Sums of squares for the gap of a qutrit chain with a matrix-product ground state

On an infinite chain with the states |0⟩, |1⟩, |2⟩, Ω has amplitudes ⋯A(s₁)A(s₂)⋯, where
A(0) = [[1,1], [2,0]]
A(1) = [[1,0], [−2,0]]
A(2) = [[1,1], [0,0]]
In H = Σhᵢ, each h projects 2 adjacent sites on the kernel of their density matrix in Ω. Bound the bulk gap Δ.

All bounds are rounded outwards (lower ones down, upper ones up). The percentage width comes from the printed bounds, as does the percentage after “at least”, which is rounded down.

The entries of A(s₁)A(s₂) give the 2-site states that occur in Ω:
(1,1): 3|00⟩ − |01⟩ + |02⟩ + |10⟩ + |11⟩ + |12⟩ + 3|20⟩ − |21⟩ + |22⟩
(1,2): |00⟩ + |02⟩ + |10⟩ + |12⟩ + |20⟩ + |22⟩
(2,1): 2|00⟩ + 2|01⟩ + 2|02⟩ − 2|10⟩ − 2|11⟩ − 2|12⟩
(2,2): 2|00⟩ + 2|02⟩ − 2|10⟩ − 2|12⟩
They span 4 of 9 dimensions. Products of length 2 span all 2×2 matrices and 3 sites have exactly 4 zero-energy states. So on any longer stretch those differ only by their end indices, and Ω is the infinite chain's only one. The range of h, split into the parts P that it does not mix, is the orthogonal complement, spanned by these orthogonal vectors (squared norms in brackets):
P₁: φ₁ = |10⟩ − |12⟩ (2); φ₂ = |00⟩ − |02⟩ − |20⟩ + |22⟩ (4); φ₃ = |00⟩ + |02⟩ + |10⟩ + |12⟩ − 2|20⟩ − 2|21⟩ − 2|22⟩ (16); φ₄ = 3|00⟩ − |02⟩ + |10⟩ + |12⟩ + 6|21⟩ − 4|22⟩ (64)
P₂: φ₅ = |01⟩ + |11⟩ (2)

The transfer map E(X) = ΣA(s)XA(s)ᵀ is [[3,2,2,2], [0,0,2,0], [0,2,0,0], [8,0,0,0]] on X₁₁,X₁₂,X₂₁,X₂₂. From (x + 2)(x − 2)(x² − 3x − 16) = 0 its top eigenvalue is λ = (3 + √73)/2, with left eigenvector L = [[1,0.5302], [0.5302,0.3465]] and right R = diag(1, 1.386). The next in modulus is −2.77, so the correlation length is 1.36.

Upper bound. Superpose, with phases zˣ = e^(ikx), the states in which site x has B in place of A, where B(0) = 3e₁₂ − 3e₂₁, B(1) = −e₁₂, B(2) = 3e₁₂ in matrix units eᵢⱼ. A term of H feels only the copies with B under it, and each φ with N ≠ 0 contributes (from unrounded λ, L and R, here and below):
φ | N = ⟨φ|BA + zAB⟩ | tr(N†LNR)/‖φ‖²
φ₁ | −2e₁₁ | 2.00000
φ₃ | (4+3z)e₁₁ + 2ze₁₂ − 6e₂₁ − 6e₂₂ | 2.17852 − 0.795334 cos k
φ₄ | (−20−9z)e₁₁ − 6ze₁₂ − 6e₂₁ − 6e₂₂ | 10.7486 + 7.34650 cos k
φ₅ | −4e₁₁ − 2ze₁₂ − 3e₂₁ | 18.6939
The sum 33.621 + 6.5512 cos k, over λ²tr(LR) = 49.316, is the energy per site: 0.5489 at k = π. Less their component 0.544 along Ω, copies 0,1,2,3 sites apart overlap by 3.15, −1.55, 0.822, −0.398, and the Fourier sum of all overlaps is the squared norm per site, 9.466. So Δ ≤ 0.0580. The single mode Σₓe^(ikx)(Oₓ − ⟨O⟩)Ω with O = |2⟩⟨2| and k = π gives 0.328. Optimizing B on 1, 2, 3, 4, 5 sites (8, 24, 72, 216, 648 parameters, 3 s) gives Δ ≤ 0.0564, 0.0483, 0.0472, 0.0470, 0.0469 at k = π.

Lower bounds. Let εₘ be the least nonzero level of m consecutive terms with open ends. Terms more than 1 apart commute, so their products are ≥ 0, and ‖h‖ ≤ 1. Squaring the block and adding its translates, as Knabe did, then gives Δ ≥ (mεₘ − 1)/(m − 1), which no length below makes positive. More flexibly, a semidefinite program makes Σᵢⱼhᵢhⱼ/(m − |i − j|) − γΣhᵢ/m + Y⊗1 − 1⊗Y ≥ 0 on the block, where Y acts on the excited states of m − 1 terms, within each class of strings that they connect. Over all translates Y cancels and only distant products are missing, so H² ≥ γH and Δ ≥ γ.
m | largest matrix | εₘ ≥ | unknowns in Y | γ | seconds
2 | 27 | 0.0618 | 11 | fails (≈ −0.53) | 0.01
3 | 81 | 0.0606 | 276 | 0.0236 | 0.2
4 | 243 | 0.0562 | 3003 | 0.0424 | 12

What mattered at m = 3. Each version of that inequality is limited by a worst block state (uncertified), whose products at distance 0, 1, … add up to about the best γ, in units of its energy. With Y = 0 it has 24, 50, 26% of its energy on successive terms, whereas Y forces equal shares.
version | % of its energy in the leading parts of h | products by distance | γ
Y = 0 | P₁: 63, P₂: 37 | 1.000, −1.410, 0.005 | none
no products beyond distance 1 | P₂: 77, P₁: 23 | 1.000, −1.183 | none
full | P₂: 70, P₁: 30 | 1.0000, −1.0440, 0.0676 | 0.0236
The best trial state puts 36, 64% of its energy in P₁, P₂.

So 0.0424 ≤ Δ ≤ 0.0469, a width of 9.6% of the upper bound. The level ε₄ exceeds Δ by at least 19%. A ring of 9 sites has gap 0.0555 (uncertified), but these bounds are for the infinite chain.